Ground state of 7 particles with the Riesz repulsion 1/r⁶ in a 3D harmonic trap

7 identical classical particles move in 3 dimensions, each with the energy U = ρ²/2 at distance ρ from the centre. Each of the 21 pairs adds v = 1/r⁶, with r the straight-line distance. Enclose the lowest energy E₀ over all configurations.

Bounds are rounded outwards (lower ones down, upper ones up). Gaps come from the printed bounds.

The tangent in r² at r = 1.6 gives v ≥ 0.23841 − 0.06985r² (rounded outwards). As Σ_pairs r² ≤ 7 Σρ², each particle is left with U − 0.48895ρ² ≥ 0, and E₀ ≥ 5.006.

The best of 600 numerical descents (point group D5h), with its particles grouped by ρ, and with distances and energies from the unrounded positions:
particles | ρ | nearest r | ΣU | Σv within
7 | 0.99 to 1.18 | 1.39 to 1.54 | 4.4754 | 1.4918
The total, verified and rounded up, gives E₀ ≤ 5.968.

Let K(x, x′) = Σ_m K_m(ρ, ρ′) P_m(cos γ), with Legendre polynomials of the angle γ at the centre. If each K_m is a positive semidefinite form in a few functions of ρ, then Σ_ij K, with i = j included, is a sum of squares. Subtracting it and sharing the one-body terms among the pairs gives E₀ ≥ 21 min [v − 2K(x, x′) + W(x) + W(x′)] with W = [U − K(x, x)]/6. With functions adapted to the trial configuration above, a semidefinite program picks K at sampled positions, and the minimum is then bounded rigorously on small cells, and far out by the growth of U. Its dual, the relaxed optimum, is a pair distribution that no configuration need have. The table gives its (uncertified) particle count and mean ρ. Gaps are relative to 7a|v′(a)| = 5.82, with a = 1.39 the median nearest distance.
functions for m = 0, 1, … | relaxed optimum | lower bound | gap | seconds
2 1 | 7 at 1.04 | 5.090 | 15% | 4.0
3 2 1 1 | 7 at 1.09 | 5.720 | 4.3% | 4.2
4 2 1 1 1 | 7 at 1.09 | 5.723 | 4.2% | 4.0
4 3 2 2 1 1 1 | 7 at 1.12 | 5.875 | 1.6% | 5.9
5 3 3 2 2 2 1 1 1 | 7 at 1.12 | 5.878 | 1.5% | 5.0

A harmonic costs nothing on a thin shell where its own sum vanishes. On the trial's largest row, the unrounded angles give Σ_ij P_m(cos γ) = 0, 0.25, 0, 15.02, 12.3, 0.19, 5.64, 11.34 for m = 1 to 8. Of the best kernel's gap of 0.090 (with shares from unrounded values), 35% is the trial's Σ_ij K, led by m = 7 (21%) and m = 2 (12%). Passing from sampled positions to whole cells loses 1%, and the rest is pairs above the minimum.

In all, 5.878 ≤ E₀ ≤ 5.968, a gap of 1.5% against the tangent's 17%.